The mixture A₆B₃ in a one-dimensional trap, with Gaussian forces

Six bosons A of mass 3 and three bosons B of mass 1 move in ℝ, each with p²/2m + ½mx² (ħ = ω = 1). A pair at distance r has V = −0.2 exp(−r²/4) for AA, V = 0.8 exp(−r²/4) for AB and V = −0.2 exp(−r²/4) for BB. E is the ground-state energy.

Bounds, including those on the pairs' levels, are rounded outwards (lower ones down, upper ones up). The gap and percentages come from the printed numbers.

The total mass is 18 + 3 = 21. Post's identity makes H − 1/2 a sum of pair terms ½wp² + ½kr² + V, with k = mm′/21 and w = (m + m′)²/(21mm′). Bazley's projection certifies their levels.
pair | number | k | w | √(wk) | first order | level ≥
AA | 15 | 3/7 | 4/21 | 0.2857 | 0.1429 − 0.1852 | −0.0429
AB | 18 | 1/7 | 16/63 | 0.19048 | 0.0952 + 0.6928 | 0.6904
BB | 3 | 1/21 | 4/21 | 0.09524 | 0.0476 − 0.1633 | −0.1218
So E ≥ 0.5 − 15 × 0.0429 + 18 × 0.6904 − 3 × 0.1218 = 11.9183.

The internal kinetic energy of A₆ and B₃ can be reshared, since any normalized mix of pᵢ − P/N, pⱼ − P′/N′ and two species' relative momentum is conjugate to r, with P and P′ their total momenta. A share s from N bosons of total mass M gives like pairs w = 4s/M, and n unlike pairs √w = Σ√(s(N − 1)²/Mn) + √((M + M′)²/21MM′n). A gives 0.92 (was 6/7) to AA and 0.08 (was 1/7) to AB; B gives 0.65 (was 6/7) to AB and 0.35 (was 1/7) to BB (0.30 s to optimize).
pair | w, rounded down | √(wk) | first order | level ≥
AA | 0.92 × 2/9 ≥ 0.20444 | 0.2960 | 0.1480 − 0.1847 | −0.0373
AB | [√(0.08 × 25/324) + √(0.65 × 2/27) + √(7/324)]² ≥ 0.19800 | 0.1682 | 0.0841 + 0.7032 | 0.6819
BB | 0.35 × 4/3 ≥ 0.46666 | 0.14907 | 0.0745 − 0.1498 | −0.0817
Now E ≥ 0.5 − 15 × 0.0373 + 18 × 0.6819 − 3 × 0.0817 = 11.9696.

From above take exp(−½Σar²), with a = 0.49 for AA, 0.022 for AB and 0.13 for BB. A pair has ⟨r²⟩ = (1/2)R and ⟨exp(−r²/4)⟩ = (1 + R/4)^(−1/2), where R is its resistance in a network of conductances a. Modes within A have stiffness 6 × 0.49 + 3 × 0.022 = 3.006 and within B have stiffness 6 × 0.022 + 3 × 0.13 = 0.522. Energies are rounded up.
pair | R | (1/4)a(1/m + 1/m′) | (1/4)kR | ⟨V⟩ | all such pairs
AA | 2/3.006 ≈ 0.6653 | 0.0817 | 0.0713 | −0.1851 | −0.4815
AB | (5/6)/3.006 + (2/3)/0.522 + 1/0.3960 ≈ 4.080 | 0.0074 | 0.1458 | 0.5629 | 12.8898
BB | 2/0.522 ≈ 3.831 | 0.0650 | 0.0457 | −0.1429 | −0.0966
With the centre of mass, E ≤ 12.8117.

So 11.9696 ≤ E ≤ 12.8117. The gap 0.8421 is 6.3% of the trial state's Σ|⟨V⟩| = 13.3, and resharing closed 6% of Post's. Gaussians of the unrounded widths overshoot the reshared levels by totals of 0.0048 for AA, 0.7008 for AB and 0.0448 for BB, leaving 0.0917 for the trial state's extra kinetic energy and rounding. Repulsion wins, as E is above the free 4.5.

Changing only AB gives:
V for AB | A's share to AB | Post | reshared | upper
−0.8 exp(−r²/4) | 0.3 | −11.720 | −11.661 | −11.655
0.4 exp(−r²/4) | 0.033 | 7.173 | 7.296 | 7.328
1.6 exp(−r²/4) | 0.28 | 16.542 | 16.587 | 21.782